A wire network of six cells at flux 2/5 per square

· 1 2 ·
3 3 3 4
5 6 6 ·

Equal digits mark the unit squares of one cell, and thin wires follow the cells' outlines. With f = 2/5 flux quanta per square, bound the lowest eigenvalue λ of (−i d/ds − a)², where a is the vector potential along a wire and junctions are Kirchhoff. In a superconductor, λ sets the Little–Parks shift of Tc.

Bounds are rounded outwards (lower ones down, upper ones up). Percentages come from the printed bounds.

From the picture's lower left corner, the junctions are at A(2, 3), B(1, 2), C(2, 2), D(3, 2), E(0, 1), F(1, 1), G(3, 1), H(1, 0). A ring of length P whose flux is δ from an integer costs at least (2πδ/P)². Share out each wire's kinetic energy among rings:

cells enclosed | wires | P | flux | level | share | share×level ≥
1 | AB AC BC | 4 | 2/5 | π²/25 | 1/6 | 0.0657
2 | AC AD CD | 4 | 2/5 | π²/25 | 1/6 | 0.0657
4 | DG DG′ | 4 | 2/5 | π²/25 | 1/6 | 0.0657
5 | EF EH FH | 4 | 2/5 | π²/25 | 1/6 | 0.0657
6 | FG FH GH | 6 | 4/5 | π²/225 | 1/2 | 0.0219
1, 3 | AB AC BE CD DG EF FG | 10 | 8/5 | 4π²/625 | 1/6 | 0.0105
2, 3 | AC AD BC BE DG EF FG | 10 | 8/5 | 4π²/625 | 1/6 | 0.0105
3, 4 | BC BE CD DG′ EF FG | 10 | 8/5 | 4π²/625 | 1/6 | 0.0105
3, 5, 6 | BC BE CD DG EH GH | 10 | 12/5 | 4π²/625 | 1/2 | 0.0315

No wire's shares may exceed 1 in all, and each wire collects share×level from every ring through it. The phase θ is for later.

wire | cells beside it | ℓ | θ = 2πf∫x dy | share used | cost per probability
AB | 1 | 2 | −4π/5 | 1/3 | 0.0657 + 0.0105 = 0.0762
AC | 1, 2 | 1 | −8π/5 | 2/3 | 0.0657 + 0.0657 + 0.0105 + 0.0105 = 0.1524
AD | 2 | 2 | −12π/5 | 1/3 | 0.0657 + 0.0105 = 0.0762
BC | 1, 3 | 1 | 0 | 1 | 0.0657 + 0.0105 + 0.0105 + 0.0315 = 0.1182
BE | 3 | 2 | 0 | 1 | 0.0105 + 0.0105 + 0.0105 + 0.0315 = 0.0630
CD | 2, 3 | 1 | 0 | 1 | 0.0657 + 0.0105 + 0.0105 + 0.0315 = 0.1182
DG | 3, 4 | 1 | −12π/5 | 1 | 0.0657 + 0.0105 + 0.0105 + 0.0315 = 0.1182
DG′ | 4 | 3 | −16π/5 | 1/3 | 0.0657 + 0.0105 = 0.0762
EF | 3, 5 | 1 | 0 | 2/3 | 0.0657 + 0.0105 + 0.0105 + 0.0105 = 0.0972
EH | 5 | 2 | 0 | 2/3 | 0.0657 + 0.0315 = 0.0972
FG | 3, 6 | 2 | 0 | 1 | 0.0219 + 0.0105 + 0.0105 + 0.0105 = 0.0534
FH | 5, 6 | 1 | −4π/5 | 2/3 | 0.0657 + 0.0219 = 0.0876
GH | 6 | 3 | −12π/5 | 1 | 0.0219 + 0.0315 = 0.0534

The cheapest wire bounds the whole, so λ ≥ 0.0534, set by FG and GH. From above, London's trial state has constant modulus. If its phase winds (0, 1, 1, 0, 0, 1) times around the cells, its loop currents 2πj obey Kirchhoff's equations, with lengths as resistances and winding − flux as the source:

4j₁ − j₂ − j₃ = −2/5
−j₁ + 4j₂ − j₃ = 1 − 2/5
−j₁ − j₂ + 8j₃ − j₄ − j₅ − 2j₆ = 1 − 6/5
−j₃ + 4j₄ = −2/5
−j₃ + 4j₅ − j₆ = −2/5
−2j₃ − j₅ + 6j₆ = 1 − 4/5

Thus j ≈ (−0.08314, 0.11686, −0.04942, −0.11236, −0.11284, −0.00195), and Σj×(right side) ≈ 0.20295. Times 4π², over the total length 22, this gives λ ≤ 0.3642. The windings (0, 0, 2, 0, 0, 1) give the next-lowest value, 0.3800.

Solving on each wire gives an exact count. The levels below k² number Σ⌊kℓ/π⌋ plus the negative pivots of the Hermitian matrix with diagonal Σ cot kℓ and off-diagonals −Σexp(iθ)/sin kℓ.

Here every kℓ is below π, so only the pivots count.

k | pivots, A to H | count
0.4839 | 3.28, 2.83, 3.42, 3.41, 2.59, 2.71, 1.64, 0.00051 | 0
0.484 | 3.28, 2.83, 3.42, 3.41, 2.59, 2.71, 1.64, −0.0018 | 1

The count gives 0.234159 ≤ λ ≤ 0.234256. The rings reach 23% of that upper bound, and London's exceeds it by 55%.

The three methods at this and other fields:

flux f | rings' bound, best shares | λ | London's bound | windings
1/16 | 0.0250 | 0.0432 to 0.0433 | 0.0444 | (0, 0, 0, 0, 0, 0)
1/8 | 0.0443 | 0.0903 to 0.0904 | 0.0985 | (0, 0, 1, 0, 0, 0)
3/16 | 0.0707 | 0.126 to 0.127 | 0.131 | (0, 0, 1, 0, 0, 0)
1/4 | 0.0869 | 0.184 to 0.185 | 0.196 | (0, 0, 1, 0, 0, 1)
3/8 | 0.0562 | 0.222 to 0.223 | 0.341 | (0, 1, 1, 0, 0, 1)
2/5 | 0.0535 | 0.234159 to 0.234256 | 0.365 | (0, 1, 1, 0, 0, 1)
1/2 | 0.103 | 0.261 to 0.262 | 0.421 | (0, 1, 2, 0, 0, 1)